Exactly solvable pieces for the spin-5/2 Heisenberg model on the triangular lattice

Spins 5/2 sit on the infinite triangular lattice. Its 2D cell has one site (A), and A(1,0) is A shifted by (1,0) cells. Each cell's three bonds are equivalent, with J = 1: A–A(1,0), A–A(0,1), A–A(1,−1).
H = Σ J Sᵢ·Sⱼ counts each bond once, with ħ = 1. Bound the ground-state energy per site, e.

Decimal bounds are rounded outwards (lower ones down, upper ones up). Gaps and percentages come from the printed numbers.

Let c be the mean of ⟨S·S⟩ over the bonds. There are 3 bonds per site, so e = 3c. An operator inequality on a small piece, averaged over its symmetry copies, constrains c in any state. Minimizing e under such constraints gives a lower bound. A piece's sites are numbered as listed, and a sum of spins shares its letter with its quantum number.

Single bonds allow −35/4 ≤ c ≤ 25/4, so e ≥ −105/4, with the optimum c = −35/4.

Stars.
(a) On the six-arm star {A, A(1,0), A(−1,0), A(0,1), A(0,−1), A(1,−1), A(−1,1)}, K = S₂+…+S₇ and T = S₁+K give S₁·K = (1/2)T(T+1) − (1/2)K(K+1) − 35/8, with minimum −40 at (K, T) = (15, 25/2) (next −75/2 at (14, 23/2), then −35 at (13, 21/2)). Its six bonds give 6c ≥ −40, which the last optimum's −105/2 violates.
By (a), e = (1/2)(6c) ≥ −20, now at c = −20/3.

Simplices.
(b) On the triangle {A, A(1,0), A(0,1)}, T = S₁+S₂+S₃ gives S₁·S₂ + S₁·S₃ + S₂·S₃ = (1/2)T(T+1) − 105/8, with minimum −51/4 at T = 1/2 (next −45/4 at 3/2, then −35/4 at 5/2). Its three bonds give 3c ≥ −51/4, which the last optimum's −20 violates.
By (b), e = (3c) ≥ −51/4, now at c = −17/4.

Complete multipartite pieces.
(c) On the square {A, A(1,0), A(0,1), A(1,−1)} (opposite corners first), K = S₁+S₂, L = S₃+S₄ and T = K+L give K·L = (1/2)T(T+1) − (1/2)L(L+1) − (1/2)K(K+1), with minimum −30 at (K, L, T) = (5, 5, 0) (next −29 at (5, 5, 1)). Its four bonds give 4c ≥ −30, which the last optimum's −17 satisfies.
They gain nothing, as c = −17/4 still satisfies the one inequality kept for these pieces.

Pieces with weighted inner bonds.
(d) On the three-triangle windmill {A, A(1,0), A(0,1), A(−1,0), A(−1,1), A(0,−1), A(1,−1)}, K = S₂+S₃, L = S₄+S₅, M = S₆+S₇, N = K+L+M and T = S₁+N give 6S₁·N + 5S₆·S₇ + 5S₄·S₅ + 5S₂·S₃ = 3T(T+1) − 3N(N+1) + (5/2)M(M+1) + (5/2)L(L+1) + (5/2)K(K+1) − 315/2, with minimum −765/4 at (K, L, M, N, T) = (2, 2, 2, 6, 7/2), (2, 2, 3, 7, 9/2), (2, 3, 3, 8, 11/2) and (3, 3, 3, 9, 13/2) (next −745/4), up to swapping like groups of sites. Its nine bonds, counted with their weights, give 51c ≥ −765/4, which the last optimum's −867/4 violates.
By (d), e = (1/17)(51c) ≥ −45/4, now at c = −15/4.

Trial states give upper bounds.
Point the spins in a plane, and turn them by 120° and 240° per cell along the two axes. Then c = (25/4)cos 120°, so e ≤ −75/8 = −9.375.
Put A up, reversing with each step along the second axis. Then 2 of 3 bonds are antiparallel, so c = −25/12 and e ≤ −25/4 = −6.25.
On each antiparallel bond, with i up and j down, now apply exp(−2iθ SˣᵢSʸⱼ), and write s = sin θ, u = cos θ. These gates commute, and a partner of spin S shortens a site's mean spin by u^(2S). Summing 2S over a site's partners gives m = 20. With g = uᵐ⁻¹, a gated bond's ⟨S·S⟩ is multiplied by gᵢgⱼ + s(gᵢ + gⱼ), and any other's by u^(2S) for each partner that its ends don't share:
  c = (25/12)u²⁰ − (25/6)u³⁸ − (25/3)su¹⁹
At s = 0.07, c ≈ −2.36866 and e ≤ −7.1059.

Each row keeps the pieces above it, except in the last column. Gaps run from the exact fractions above to the −75/8 of the coplanar state, relative to its magnitude.
pieces added | inequalities kept for these pieces (the strongest for each left side) | e ≥ | gap | e ≥ from these and single bonds
single bonds | 2 | −26.2500 | 180% | −26.2500
stars | 1 | −20.0000 | 113% | −20.0000
simplices | 1 | −12.7500 | 36% | −12.7500
complete multipartite pieces | 1 | −12.7500 | 36% | −22.5000
pieces with weighted inner bonds | 2 | −11.2500 | 20% | −11.2500
The last column also rests on:
  for complete multipartite pieces, e = (3/4)(4c) ≥ −45/2
Of the inequalities kept in all rows together, one isn't printed above, as no bound in the table needs it.

So −11.2500 ≤ e ≤ −9.3750.